Consistent marginals for the spin-(½, 1, ½) XXZ double comb with single-ion anisotropy

Each cell n ∈ ℤ has spins aₙ, bₙ and cₙ of lengths ½, 1 and ½ (ħ = 1), and

H = Σₙ [bˣₙbˣₙ₊₁ + bʸₙbʸₙ₊₁ + 0.5 bᶻₙbᶻₙ₊₁ − 0.75 (aˣₙbˣₙ + aʸₙbʸₙ + bˣₙcˣₙ + bʸₙcʸₙ) − 0.375 (aᶻₙbᶻₙ + bᶻₙcᶻₙ) − (bᶻₙ)²].

Bound the ground-state energy per cell, e, by requiring a cluster's density matrix to look translation invariant.

Gaps and percentages come from the printed, rounded numbers, unless stated otherwise.

On the consecutive sites b₁, c₁, a₂, b₂, c₂, a₃, b₃ (written b₁…b₃), sharing each term equally among its copies gives

K = (1/2) (bˣ₁bˣ₂ + bʸ₁bʸ₂ + bˣ₂bˣ₃ + bʸ₂bʸ₃) + (1/4) (bᶻ₁bᶻ₂ + bᶻ₂bᶻ₃) − (3/8) (aˣ₂bˣ₂ + aʸ₂bʸ₂ + aˣ₃bˣ₃ + aʸ₃bʸ₃ + bˣ₁cˣ₁ + bʸ₁cʸ₁ + bˣ₂cˣ₂ + bʸ₂cʸ₂) − (3/16) (aᶻ₂bᶻ₂ + aᶻ₃bᶻ₃ + bᶻ₁cᶻ₁ + bᶻ₂cᶻ₂) − (1/3) [(bᶻ₁)² + (bᶻ₂)² + (bᶻ₃)²],

whose translates add up to H. The lowest sectors of K begin at −2.59214 for total Sᶻ = 0 (96 states), −2.554 for ±1 (83) and −2.438 for ±2 (53). So e ≥ −2.5922 (bounds are verified and rounded outwards). Averaged over translations, the true state has the same reduced density matrix (marginal) on b₁…b₂ and b₂…b₃, and minimizing ⟨K⟩ under that condition raises the bound to −2.5519. To see what matters, each row below requires one more operator to have the same mean on all its copies in the cluster. Each was picked for its gain and simplicity, from up to 13 tried at that step.

operator | copies' means in the previous optimal density matrix | e ≥ | part of the full gain so far | lost if only this row is dropped (from unrounded values)
aᶻₙbᶻₙ | 0.003, −0.13 | −2.5798 | 31% | under 0.1%
cᶻₙbᶻₙ₊₁ | 0.03, −0.11 | −2.5640 | 70% | under 0.1%
bˣₙcˣₙ + bʸₙcʸₙ | 0.545, 0.475 | −2.5596 | 81% | 18%
bˣₙaˣₙ₊₁ + bʸₙaʸₙ₊₁ | −0.522, −0.458 | −2.5553 | 92% | 10%
(bᶻₙ)² | 0.622, 0.591, 0.589 | −2.5542 | 94% | 5%
cˣₙbˣₙ₊₁ + cʸₙbʸₙ₊₁ | −0.483, −0.502 | −2.5529 | 98% | 2%
aˣₙbˣₙ + aʸₙbʸₙ | 0.506, 0.510 | −2.5524 | 99% | 1%

The multipliers of these conditions add terms that cancel between translates. Rounded, they give the certificate

K′ = 0.5 (bˣ₁bˣ₂ + bʸ₁bʸ₂) + 0.5 (bˣ₂bˣ₃ + bʸ₂bʸ₃) + 0.25 bᶻ₁bᶻ₂ + 0.25 bᶻ₂bᶻ₃ − 0.6 (aˣ₂bˣ₂ + aʸ₂bʸ₂) − 0.15 (aˣ₃bˣ₃ + aʸ₃bʸ₃) − 0.1 (bˣ₁cˣ₁ + bʸ₁cʸ₁) − 0.65 (bˣ₂cˣ₂ + bʸ₂cʸ₂) − 0.2 aᶻ₂bᶻ₂ − 0.175 aᶻ₃bᶻ₃ − 0.1875 bᶻ₁cᶻ₁ − 0.1875 bᶻ₂cᶻ₂ − 0.2 (bᶻ₁)² − 0.5 (bᶻ₂)² − 0.3 (bᶻ₃)² − 0.2 (bˣ₁aˣ₂ + bʸ₁aʸ₂) + 0.2 (bˣ₂aˣ₃ + bʸ₂aʸ₃) + 0.2 (cˣ₁bˣ₂ + cʸ₁bʸ₂) − 0.2 (cˣ₂bˣ₃ + cʸ₂bʸ₃).

The multiplier of cᶻₙbᶻₙ₊₁ rounds to zero. The lowest sectors of K′ begin at −2.55414 for total Sᶻ = 0, −2.547 for ±1 and −2.503 for ±2. So e ≥ −2.5542. The last row's −2.5524 uses the multipliers before rounding, and the full −2.5519 uses all the conditions, in separate certificates.

Matrix-product states of bond dimension χ give e ≤ −2.451 (χ = 2), −2.467 (χ = 4), −2.472 (χ = 8) and −2.473 (χ = 16 to 32). The best product state found has −2.295, so the correlation energy is about 0.178. The table's three lower bounds impose no condition, equal means for the terms of H, and equal marginals. The gap from the third to −2.473 is given relative to the correlation energy.

best cluster tried of each length | states | no condition | terms of H | marginals | gap | time
b₁…b₂ | 36 | −2.829 | −2.829 | −2.829 | 200% | 0.04 s
a₁…b₂ | 72 | −2.776 | −2.776 | −2.776 | 170% | 0.04 s
a₁…c₂ | 144 | −2.767 | −2.767 | −2.767 | 165% | 0.07 s
b₁…b₃ | 432 | −2.5922 | −2.564 | −2.5519 | 44% | 0.4 s
a₁…b₃ | 864 | −2.578 | −2.559 | −2.529 | 31% | 2 s

Hence −2.529 ≤ e ≤ −2.473. The lower bound comes from the marginals on a₁…b₃, by a separate certificate that is not printed. On a₁…b₃, operators outside H close 35% of the gap left at −2.559.

uncertified mean (a selection) | optimum on 7 spins | on 8 | trial state
bˣₙbˣₙ₊₁ + bʸₙbʸₙ₊₁ | −1.104 | −1.081 | −1.033
bᶻₙbᶻₙ₊₁ | −0.240 | −0.244 | −0.235
aˣₙbˣₙ + aʸₙbʸₙ | 0.508 | 0.510 | 0.495
bˣₙcˣₙ + bʸₙcʸₙ | 0.508 | 0.495 | 0.495
aᶻₙbᶻₙ | −0.033 | −0.050 | −0.033
bᶻₙcᶻₙ | −0.033 | −0.020 | −0.033
(bᶻₙ)² | 0.591 | 0.599 | 0.606
cᶻₙbᶻₙ₊₁ | −0.023 | −0.029 | −0.020

The optimum has entropy under 0.01 bits on b₁…b₃ but 2.07 on b₁…b₂, a drop that no translation-invariant state can have. On a₁…b₃ the drop is 1.1 bits.

With coefficient g on O = (bᶻₙ)², equal marginals within a₁…b₃ and freshly optimized trial states with χ ≤ 16 give:

g | e ≥ | e ≤ | product state | gap | ⟨O⟩ at the optimum | in the trial state
−0.25 | −2.106 | −2.046 | −1.878 | 36% | 0.529 | 0.532
−0.5 | −2.242 | −2.182 | −2.011 | 35% | 0.552 | 0.556
−1 | −2.529 | −2.473 | −2.295 | 31% | 0.599 | 0.606
−1.5 | −2.842 | −2.789 | −2.602 | 28% | 0.655 | 0.658
−2 | −3.188 | −3.132 | −2.930 | 28% | 0.736 | 0.716